Sturmian bounds for H₁₀⁹⁺ as a piece of the honeycomb lattice

Nuclei 1–10, each of charge 1, are fixed in the xy plane at (0,1), (0,3), (1,2), (3,2), (4,1), (4,3), (6,1), (6,3), (7,0) and (7,4), with x in units of 0.4 and y in units of 0.4√3. An electron in ℝ³, at distances r₁, …, r₁₀ from them, has H = −½Δ − 1/r₁ − … − 1/r₁₀ in atomic units. We enclose its ground energy E.

Bounds are rounded outwards (lower ones down, upper ones up), and the ratios Mv/v up for E's lower bound and down for its upper one. Gaps and percentages of −E come from the printed bounds.

The point group C₂v makes the sites within {1,2}, {5,6}, {7,8} and {9,10} equivalent. The table gives the distances Rᵢⱼ, the potential of the other charges Zⱼ, and ⟨H⟩ (rounded up) in each nucleus's own 1s orbital. Distances, overlaps and matrices are shown rounded, but used unrounded.
site | to 1,2 | to 3 | to 4 | to 5,6 | to 7,8 | to 9,10 | Σ Zⱼ/Rᵢⱼ | 1s energy
1 | 1.39 | 0.8 | 1.39 | 1.6, 2.12 | 2.4, 2.77 | 2.88, 3.49 | 5.20 | −4.92
3 | 0.8 (×2) | – | 0.8 | 1.39 (×2) | 2.12 (×2) | 2.77 (×2) | 6.86 | −5.72
4 | 1.39 (×2) | 0.8 | – | 0.8 (×2) | 1.39 (×2) | 2.12 (×2) | 7.58 | −6.24
5 | 1.6, 2.12 | 1.39 | 0.8 | 1.39 | 0.8, 1.6 | 1.39, 2.4 | 6.80 | −5.90
7 | 2.4, 2.77 | 2.12 | 1.39 | 0.8, 1.6 | 1.39 | 0.8, 2.12 | 6.29 | −5.54
9 | 2.88, 3.49 | 2.77 | 2.12 | 1.39, 2.4 | 0.8, 2.12 | 2.77 | 4.69 | −4.55
Site 4 gives E ≤ −6.24, and merging all 10 units of charge gives E ≥ −50.

In the inner product of −½Δ + k²/2, k/rᵢ = Σₙ Pᵢₙ/n, where Pᵢₙ projects on the n² Sturmians of shell n about site i (hydrogen orbitals, all with exponent k). So H ≥ −k²/2 exactly when K = Σ ZᵢPᵢₙ/n is at most k (Birman–Schwinger). Past shell N, replacing 1/n by 1/(N+1) raises K and gives a lower bound on E, while replacing it by 0 gives an upper bound. As Σₙ Pᵢₙ = 1, either leaves a finite matrix.

For N = 1, K ≤ 5 + ½Σ ZᵢPᵢ₁, and that sum's nonzero eigenvalues are those of Mᵢⱼ = S(Rᵢⱼ)Zⱼ, with the overlap S(R) = (1+kR)e^(−kR). For a positive v, the top one lies between the least and greatest (Mv)ᵢ/vᵢ (Collatz–Wielandt). At k = 5.7, S(0.8) = 0.058, S(1.39) = 0.0033, S(1.6) = 0.0011 and the rest are under 0.0005. Here are M, with its columns summed over equivalent sites, and a v:
M | 1,2 | 3 | 4 | 5,6 | 7,8 | 9,10 | v | Mv/v
1 | 1.003 | 0.058 | 0.003 | 0.001 | <0.001 | <0.001 | 1 | 1.066
3 | 0.116 | 1 | 0.058 | 0.007 | <0.001 | <0.001 | 1 | 1.182
4 | 0.007 | 0.058 | 1 | 0.116 | 0.007 | <0.001 | 1 | 1.188
5 | 0.001 | 0.003 | 0.058 | 1.003 | 0.059 | 0.003 | 1 | 1.129
7 | <0.001 | <0.001 | 0.003 | 0.059 | 1.003 | 0.058 | 1 | 1.125
9 | <0.001 | <0.001 | <0.001 | 0.003 | 0.058 | 1.000 | 1 | 1.062
So K ≤ 5 + 1.188/2 ≤ 5.7, and E ≥ −16.245.
For the upper bound, K ≥ Σ ZᵢPᵢ₁. At k = 2.4, S(0.8) = 0.428, S(1.39) = 0.156, S(1.6) = 0.104, S(2.12) = 0.038, S(2.4) = 0.021, S(2.77) = 0.0099, S(2.88) = 0.0078 and S(3.49) = 0.0022. Here are M, with its columns summed over equivalent sites, and a v:
M | 1,2 | 3 | 4 | 5,6 | 7,8 | 9,10 | v | Mv/v
1 | 1.156 | 0.428 | 0.156 | 0.142 | 0.031 | 0.010 | 8 | 2.437
3 | 0.856 | 1 | 0.428 | 0.311 | 0.076 | 0.020 | 13 | 2.430
4 | 0.311 | 0.428 | 1 | 0.856 | 0.311 | 0.076 | 16 | 2.417
5 | 0.142 | 0.156 | 0.428 | 1.156 | 0.532 | 0.177 | 13 | 2.402
7 | 0.031 | 0.038 | 0.156 | 0.532 | 1.156 | 0.466 | 10 | 2.403
9 | 0.010 | 0.010 | 0.038 | 0.177 | 0.466 | 1.010 | 5 | 2.564
So K reaches 2.402 ≥ 2.4, and E ≤ −2.88.

More shells, with k tuned, give these bounds in interval arithmetic. Only functions invariant under C₂v are needed, as the ground state is positive.
N | functions | tail 10/(N+1) | lower | upper | gap/(−E) | time
1 | 6 | 5 | −15.6 | −2.9 | 169% | 90 ms
2 | 22 | 10/3 | −9.48 | −4.52 | 66% | 90 ms
3 | 54 | 5/2 | −8.07 | −5.84 | 30% | 70 ms
4 | 106 | 2 | −7.69 | −6.70 | 13% | 0.1 s
6 | 292 | 10/7 | −7.55 | −7.41 | 1.9% | 0.2 s
8 | 620 | 10/9 | −7.529 | −7.495 | 0.45% | 0.7 s
12 | 1862 | 10/13 | −7.5224 | −7.5148 | 0.10% | 7.8 s
From N = 8 to 12 the gap falls like N^−3.7. The upper bound passes site 4's −6.24 by N = 4. An uncertified Ritz calculation in 466 Gaussians gives −7.5196.

A cut only misprices the weight beyond it. Here, uncertified, are the N = 12 trial state's weights ⟨Pᵢₙ⟩ in percent, the Gaussians' ⟨1/rᵢ⟩ = −∂E/∂Zᵢ, and the same derivative of the N = 2 lower bound.
site | n=1 | 2 | 3 | 4 | 5 | 6 | 7 | n>7 | ⟨1/rᵢ⟩ | at N=2
1 | 2.1 | 10.0 | 24.3 | 30.5 | 21.0 | 8.0 | 2.0 | 2.1 | 0.679 | 1.32
3 | 14.3 | 27.7 | 31.0 | 19.1 | 5.5 | 1.2 | 0.4 | 0.8 | 1.05 | 1.83
4 | 42.0 | 39.9 | 14.4 | 2.7 | 0.6 | 0.1 | 0.1 | 0.2 | 1.59 | 2.21
5 | 19.7 | 35.2 | 30.6 | 11.4 | 1.8 | 0.6 | 0.2 | 0.5 | 1.20 | 1.66
7 | 6.5 | 18.3 | 30.7 | 27.3 | 11.8 | 3.0 | 1.1 | 1.3 | 0.842 | 1.35
9 | 0.5 | 3.1 | 10.9 | 22.6 | 28.3 | 20.7 | 8.0 | 5.9 | 0.521 | 1.19
So ⟨−½Δ⟩ ≈ −7.520 + 2×0.679 + 1.05 + 1.59 + 2×1.20 + 2×0.842 + 2×0.521 ≈ 1.6. Cutting only some sites from 8 shells to 2 drops the lower bound from −7.529 to −8.183 for {9,10} (8.7% of −E), −7.971 for {1,2} (5.9%), −7.825 for {7,8} (3.9%), −7.611 for {5,6} (1.1%), −7.606 for {3} (1.0%) and −7.541 for {4} (0.16%).

Changing the charge of {5,6}, at N = 8:
charge | E
0.25 | [−5.891, −5.855]
0.5 | [−6.401, −6.368]
0.75 | [−6.947, −6.916]
1 | [−7.529, −7.495]
1.25 | [−8.146, −8.106]
1.5 | [−8.797, −8.745]
E is concave in it, with slope −2⟨1/r₅⟩. So the chords from 1 to 0.75 and 1.25 prove 1.0 ≤ ⟨1/r₅⟩ ≤ 1.31.